Three proposed lower bounds for three attracting masses, 1, 1 and 3

In the 3D continuum (ħ = 1), three particles with masses 1, 1 and 3 have
H = p₁²/2 + p₂²/2 + p₃²/6 − 2/r₁₂ − 5/r₁₃ − 2/r₂₃.
E is the bottom of the spectrum at zero total momentum, with no exchange symmetry imposed.
Test these claims.
(a) The local energy of exp(−r₁₂/2 − 15r₁₃/8 − 3r₂₃/4) is at least its value for a large triangle, where the 1/r terms vanish and no cosine exceeds 1: E ≥ (−1 − 75/8 − 3/2 − 15/4 − 3/2 − 15/8)/4.
(b) The local energy of exp(−r₁₂ − 15r₁₃/4 − 3r₂₃/2) is −95/8 − (15/4)·cos θ₁ − (3/2)·cos θ₂ − (15/8)·cos θ₃, with θᵢ the angle at i. A triangle's cosines sum to at most 3/2, at 60°, so E ≥ −95/8 − (15/4 + 3/2 + 15/8)/2.
(c) Pair 13 has at least −75/8, and particle 2, with reduced mass 0.8, is bound best when the pair is one point, so E ≥ −75/8 − 0.8·4²/2.

Final and intermediate bounds are rounded outwards (lower ones down, upper ones up) unless marked otherwise, with their coefficients rounded in the safe direction. Gaps come from the printed bounds.

1. A trial state. Any state's mean energy bounds E from above. Put r₁₂ = x + y, r₁₃ = x + z, r₂₃ = y + z, with volume r₁₂r₁₃r₂₃ dx dy dz. For the weight exp(−αx − βy − γz), let Π = αβγ. In units of 1/Π³, the overlap (the integral of 1) is 2(α + β + γ)(αβ + αγ + βγ) − 4Π, and the integral of 1/r₁₂ is 2α²β² + (α + β + γ)Π. By parts, ψ = e^(−F) has ⟨p²⟩ = ⟨∇²F⟩/2. Take ψ = exp(−r₁₂/2 − 2r₁₃ − r₂₃).
ψ² has (α, β, γ) = (5, 3, 6), Π = 90 and overlap 2·14·63 − 4·90 = 1404. 1/r₁₂ gives 2·15² + 1260 = 1710, 1/r₁₃ gives 2·30² + 1260 = 3060 and 1/r₂₃ gives 2·18² + 1260 = 1908.
Then p₁² gives (1/2)·1710 + 2·3060 = 6975, p₂² gives (1/2)·1710 + 1908 = 2763 and p₃² gives 2·3060 + 1908 = 8028. The kinetic energy is (1/2)·6975 + (1/2)·2763 + (1/6)·8028 = 6207 and the net attraction is 2·1710 + 5·3060 + 2·1908 = 22536.
Multiplying the exponents by λ gives ⟨H⟩ ≤ 4.4210λ² − 16.051λ. At λ ≈ 1.815, E ≤ −16.051²/(4·4.4210) ≤ −14.56.

2. A bound that holds. Each of these momenta is conjugate to its pair's separation, and is squared using p₁ + p₂ + p₃ = 0:
k₁₂ = p₁/4 − 3p₂/4, k₁₂² = p₁²/4 + 3p₂²/4 − 3p₃²/16
k₁₃ = 2p₁/3 − p₃/3, k₁₃² = 2p₁²/3 − 2p₂²/9 + p₃²/3
k₂₃ = 0.9p₂ − p₃/10, k₂₃² = −0.09p₁² + 0.9p₂² + p₃²/10
The kinetic energy is at least 0.431k₁₂² + 0.636k₁₃² + 0.353k₂₃², term by term:
p₁²: (1/4)·0.431 + (2/3)·0.636 − 0.09·0.353 ≤ 1/2
p₂²: (3/4)·0.431 − (2/9)·0.636 + 0.9·0.353 ≤ 1/2
p₃²: −(3/16)·0.431 + (1/3)·0.636 + 0.1·0.353 ≤ 1/6
As ak² − g/r ≥ −g²/(4a), E ≥ −(4/0.431 + 25/0.636 + 4/0.353)/4 ≥ −14.99.

3. The claims.
(a) comes to −4.75, and is false: the trial state lies at least 9.81 below it. Those exponents are half the cusp values, so −1/r₁₂ − 5/(2r₁₃) − 1/r₂₃ is left over and the local energy has no lower bound.
(b) comes to −15.43 (rounded up). That's true, as E ≥ −14.99, but the argument fails. With unequal weights the equilateral triangle isn't the worst: the cosine terms reach ((15/4)·(15/8)/(3/2) + (15/4)·(3/2)/(15/8) + (15/8)·(3/2)/(15/4))/2 ≈ 4.219, not 3.563.
(c) comes to −15.78 (rounded down), and is sound. In Jacobi coordinates the kinetic energy has no cross term, and at fixed r₁₃ the outer part can be shared as 2 : 2 between two atoms.

Result: −14.99 ≤ E ≤ −14.56. Relative to the trial state's total binding, 14.56, the gaps are 3.0% (shared kinetic energy) and 8.4% (claim (c)).